Slowest relaxation of a stirred mixture of 3 species

N particles react by
2A ⇌ 2B, k = 1 forward, 1 back
A + B ⇌ 2B, k = 1 forward, 1 back
A + C ⇌ 2B, k = 1 forward, 3 back
2B ⇌ 2C, k = 9 forward, 1 back
at rates k·nn′/N, or k·n(n − 1)/N for like reactants. Bound the master equation's least nonzero decay rate Δ, over all compositions, as N → ∞.

All bounds are rounded outwards (lower ones down, upper ones up). The percentage width comes from the printed bounds.

Write dp/dt = −Hp/N. Detailed balance holds at A:B:C = 1:1:3, so H is similar to a sum of positive terms hᵢⱼ, one for each pair of particles. Two particles: H = [[2,0,0,−2,0], [0,1,0,−2,0], [0,0,1,−6,0], [−2,−1,−1,28,−2], [0,0,0,−18,2]] on AA,AB,AC,BB,CC; and H = 0 on any other pair. So a pair term has norm at most 29.722.

Upper bounds. The fractions obey a′ = −2a² − ab − ac + 6b², b′ = 2a² + ab + 2ac − 27b² + 2c², c′ = −ac + 21b² − 2c². Near an equilibrium, linear observables are eigenfunctions up to an error of order 1/√N, so each nonzero eigenvalue x of the linearized dynamics is at least Δ. Its matrix is minus the Jacobian. For example, by composition A:B:C,
1:1:3 has [[8,−11,1], [−11,53,−14], [3,−42,13]]/5, x(5x² − 74x + 101) = 0, so Δ ≤ (37 − 12√6)/5 ≤ 1.52123.

Lower bounds. H² sums products of pair terms that coincide (≥ 0), share one particle (T) or are disjoint (R ≥ 0). If T + tR ≥ κH for n particles and some fixed t, averaging over the n-subsets of N particles gives T + tR(n − 3)/(N − 3) ≥ κH(N − 2)/(n − 2). For large N the left side is at most H², so Δ ≥ κ/(n − 2). For n = 3, κ is the least generalized eigenvalue away from the zero mode. On the class of connected states on which H acts:
AAA,AAB,AAC,ABB,ABC,ACC,BBB,BBC,BCC,CCC: H = [[6,0,0,−2,0,0,0,0,0,0], [0,4,0,−2,0,0,−6,0,0,0], [0,0,4,−6,0,0,0,−2,0,0], [−6,−2,−2,30,0,−2,−6,0,0,0], [0,0,0,0,2,0,−18,−2,0,0], [0,0,0,−18,0,4,0,−6,0,0], [0,−2,0,−2,−1,0,84,0,−2,0], [0,0,−2,0,−1,−2,0,28,0,−6], [0,0,0,0,0,0,−54,0,2,0], [0,0,0,0,0,0,0,−18,0,6]], T = [[24,0,0,−12,0,0,12,0,0,0], [0,18,0,−2,4,0,−336,0,8,0], [0,0,10,−30,0,0,36,−4,0,0], [−36,−2,−10,138,4,−8,−498,16,8,0], [0,24,0,24,14,0,−1026,−2,24,0], [0,0,0,−72,0,10,108,−18,0,0], [12,−112,4,−166,−57,4,4710,2,−112,0], [0,0,−4,48,−1,−6,18,78,0,−24], [0,72,0,72,36,0,−3024,0,72,0], [0,0,0,0,0,0,0,−72,0,24]], (κ − 4)(108κ⁸ − 7476κ⁷ + 84783κ⁶ − 308548κ⁵ − 16238κ⁴ + 2510300κ³ − 5512485κ² + 4324372κ − 1114560) = 0, κ = −2.866
That proves nothing.

Lower bounds on Δ as n grows. Knabe's version uses only the n-particle gap ε and the pair term's norm, and the other columns are κ/(n − 2):
n | largest matrix | gap ε of H ≥ | Knabe (ε − 29.722)/(n − 2) | t = 0 | t = 1 | t = 100 | seconds
3 | 10 | 0.6261 | none | fails (≈ −2.9) | fails (≈ −2.9) | fails (≈ −2.9) | 0.01
4 | 15 | 1.494 | none | fails (≈ −1.1) | fails (≈ −0.69) | 0.874 | 0.02
5 | 21 | 2.6 | none | fails (≈ −0.47) | 0.0873 | 1.5120 | 0.02
7 | 36 | 5.595 | none | 0.0482 | 0.760 | 1.5188 | 0.03
10 | 66 | 12.1 | none | 0.302 | 1.32 | 1.5200 | 0.03
15 | 136 | 21.19 | none | 0.424 | 1.487 | 1.52057 | 0.09
25 | 351 | 36.4 | 0.290 | 0.486 | 1.503 | 1.52085 | 0.7

So 1.52085 ≤ Δ ≤ 1.52123, a width of 0.025% of the upper bound. A worst state (uncertified) at n = 25, t = 100 has mean composition 22:19:59%, against 20:20:60% for the best equilibrium above.